Which solvable potential comes closest to a Woods–Saxon well?

In the continuum in three dimensions, H = −21∇² + V(r), in MeV and fm, with V(r) = −50/(1 + e^((r − 4)/0.5)). With n radial nodes, bound the levels (n = 0, ℓ = 0), (n = 0, ℓ = 1), (n = 1, ℓ = 0) and (n = 0, ℓ = 2) by pointwise comparison with solvable potentials. Errors, in brackets, are relative to the binding energy.

Bounds are rounded outwards (lower ones down, upper ones up). Errors and the gap come from the printed numbers.

Let U be V plus the centrifugal term. If U − W ≥ c everywhere, min–max puts each level above c plus W's level, and U − W ≤ c puts it below. Each c is proved in interval arithmetic, for rounded parameters. Only some of the forms tried are listed. On each side the last is the best, leaving aside any that barely improves on a simpler one. Errors are measured from the middle of the node count's interval.

For n = 0, ℓ = 0, U = −50/(1 + e^((r − 4)/0.5)), and a validated node count gives −37.60 < E < −37.59.
- The Coulomb form, W = 21[s(s − 1)/r² − b/r], has the level 21[−b²/(2n + 2s)²]. With s = 1 and b = 0.868: W = −18.228/r and U − W ≥ −40.47, tightest at r ≈ 2.3. Adding 21[−(0.868/2)²] ≈ −3.96 gives E ≥ −44.5 (18%).
- The Pöschl–Teller form, W = 21[α²s(s − 1)/sinh²(αr) − α²b(b + 1) sech²(αr)], has the level 21[−α²(b − s − 2n)²] if b > s + 2n. With α = 0.15, s = 1 and b = 10.2: W = −53.9784 sech²(0.15r) and U − W ≥ −0.61, tightest at r ≈ 2.6. Adding 21[−(0.15·9.2)²] ≈ −39.992 gives E ≥ −40.7 (8.3%).
- From below, the search found no gain from moving s away from 1 in the Coulomb form.
- The oscillator form, W = 21[s(s − 1)/r² + b²r²], has the level 21[b(4n + 2s + 1)]. With s = 1 and b = 0.294: W = 1.815156r² and U − W ≤ −49.95, tightest at r ≈ 0 and 4.6. Adding 21[0.294·3] ≈ 18.52 gives E ≤ −31.4 (16%).
- Pseudoharmonic, with s = 1.32 and b = 0.324: W = 8.8704/r² + 2.204496r² and U − W ≤ −58.52, tightest at r ≈ 1.4 and 4.5. Adding 21[0.324·3.64] ≈ 24.77 gives E ≤ −33.7 (10%).
- The trigonometric Rosen–Morse form, W = 21[s(s − 1)α²/sin²(αr) − bα cot(αr)], has the level 21[−b²/(2n + 2s)² + α²(n + s)²] inside a wall at π/α. With α = 0.68, s = 1.31 and b = 0.431: W = 3.94339344/sin²(0.68r) − 6.15468 cot(0.68r) and U − W ≤ −51.27, tightest at r ≈ 1.4 and 3.5. Adding 21[0.8908² − (0.431/2.62)²] ≈ 16.10 gives E ≤ −35.1 (6.6%).
The gap is 15%. This is how far the two best curves lie from U:
r | 0.62 | 1.3 | 2.2 | 3.1 | 4.1
probability inside r | 2% | 15% | 52% | 84% | 98%
Pöschl–Teller, below | 4.18 | 2.81 | 0.44 | 1.51 | 15.89
trigonometric Rosen–Morse, above | 8.50 | 0.05 | 0.90 | 0.65 | 20.80

For n = 0, ℓ = 1, U = −50/(1 + e^((r − 4)/0.5)) + 42/r², and a validated node count gives −26.51 < E < −26.50.
- Coulomb, with s = 2 and b = 2.85: W = 42/r² − 59.85/r and U − W ≥ −24.47, tightest at r ≈ 2.8. Adding 21[−(2.85/4)²] ≈ −10.66 gives E ≥ −35.2 (33%).
- Pöschl–Teller, with α = 0.2, s = 2 and b = 8.05: W = 1.68/sinh²(0.2r) − 61.1961 sech²(0.2r) and U − W ≥ −0.02, tightest at r ≈ 2.9 and ∞. Adding 21[−(0.2·6.05)²] ≈ −30.75 gives E ≥ −30.8 (16%).
- The Morse form, W = 21[α²b²(e^(−2α(r − s)) − 2e^(−α(r − s)))], has the level 21[−α²(b − n − ½)²] if b > n + ½, on the whole line, which only lowers it. With α = 0.47, s = 2.35 and b = 3.01: W = 42.02889789[e^(−0.94(r − 2.35)) − 2e^(−0.47(r − 2.35))] and U − W ≥ −0.26, tightest at r ≈ 1.2, 3.0 and ∞. Adding 21[−(0.47·2.51)²] ≈ −29.23 gives E ≥ −29.5 (11%).
- Kratzer, with s = 6.64 and b = 31.2: W = 786.4416/r² − 655.2/r and U − W ≤ 95.83, tightest at r ≈ 2.3 and 4.7. Adding 21[−(31.2/13.28)²] ≈ −115.91 gives E ≤ −20.0 (25%).
- Pseudoharmonic, with s = 2.62 and b = 0.365: W = 89.1324/r² + 2.797725r² and U − W ≤ −71.92, tightest at r ≈ 2.1 and 4.3. Adding 21[0.365·6.24] ≈ 47.83 gives E ≤ −24.0 (9.5%).
- Trigonometric Rosen–Morse, with α = 0.56, s = 2.32 and b = 0.66: W = 20.16774144/sin²(0.56r) − 7.7616 cot(0.56r) and U − W ≤ −59.68, tightest at r ≈ 1.9 and 3.7. Adding 21[1.2992² − (0.66/4.64)²] ≈ 35.02 gives E ≤ −24.6 (7.2%).

For n = 1, ℓ = 0, U = −50/(1 + e^((r − 4)/0.5)), and a validated node count gives −11.59 < E < −11.58.
- Pöschl–Teller, with α = 0.23, s = 1 and b = 7.37: W = −68.52797721 sech²(0.23r) and U − W ≥ −0.1, tightest at r ≈ 3.1 and ∞. Adding 21[−(0.23·4.37)²] ≈ −21.21 gives E ≥ −21.4 (85%).
- Trigonometric Rosen–Morse, with α = 0.53, s = 1.56 and b = 1.52: W = 5.15327904/sin²(0.53r) − 16.9176 cot(0.53r) and U − W ≤ −41.13, tightest at r ≈ 1.0 and 4.3. Adding 21[1.3568² − (1.52/5.12)²] ≈ 36.81 gives E ≤ −4.3 (63%).
- Oscillator, with s = 1 and b = 0.294: W = 1.815156r² and U − W ≤ −49.95, tightest at r ≈ 0 and 4.6. Adding 21[0.294·7] ≈ 43.22 gives E ≤ −6.7 (42%).
- Pseudoharmonic, with s = 1.07 and b = 0.307: W = 1.5729/r² + 1.979229r² and U − W ≤ −53.41, tightest at r ≈ 0.96 and 4.6. Adding 21[0.307·7.14] ≈ 46.03 gives E ≤ −7.3 (37%).

For n = 0, ℓ = 2, U = −50/(1 + e^((r − 4)/0.5)) + 126/r², and a validated node count gives −14.06 < E < −14.05.
- Coulomb, with s = 3 and b = 5.8: W = 126/r² − 121.8/r and U − W ≥ −3.63, tightest at r ≈ 3.1. Adding 21[−(5.8/6)²] ≈ −19.62 gives E ≥ −23.3 (66%).
- Pöschl–Teller, with α = 0.25, s = 3 and b = 6.83: W = 7.875/sinh²(0.25r) − 70.19105625 sech²(0.25r) and U − W ≥ −0.06, tightest at r ≈ 3.2 and ∞. Adding 21[−(0.25·3.83)²] ≈ −19.25 gives E ≥ −19.4 (38%).
- Morse, with α = 0.59, s = 2.74 and b = 2.06: W = 31.02114036[e^(−1.18(r − 2.74)) − 2e^(−0.59(r − 2.74))] and U − W ≥ −0.04, tightest at r ≈ 1.3, 3.2 and ∞. Adding 21[−(0.59·1.56)²] ≈ −17.79 gives E ≥ −17.9 (27%).
- Kratzer, with s = 8.13 and b = 41.4: W = 1217.3049/r² − 869.4/r and U − W ≤ 125.88, tightest at r ≈ 2.6 and 4.6. Adding 21[−(41.4/16.26)²] ≈ −136.14 gives E ≤ −10.2 (27%).
- Trigonometric Rosen–Morse, with α = 0.45, s = 3.81 and b = 2.69: W = 45.52769025/sin²(0.45r) − 25.4205 cot(0.45r) and U − W ≤ −71.03, tightest at r ≈ 2.3 and 4.0. Adding 21[1.7145² − (2.69/7.62)²] ≈ 59.11 gives E ≤ −11.9 (15%).
- Pseudoharmonic, with s = 3.7 and b = 0.389: W = 209.79/r² + 3.177741r² and U − W ≤ −80.86, tightest at r ≈ 2.4 and 4.2. Adding 21[0.389·8.4] ≈ 68.62 gives E ≤ −12.2 (13%).

By these comparisons, the step from (n = 0, ℓ = 2) up to (n = 1, ℓ = 0) is between −10 and 11, which leaves their order open.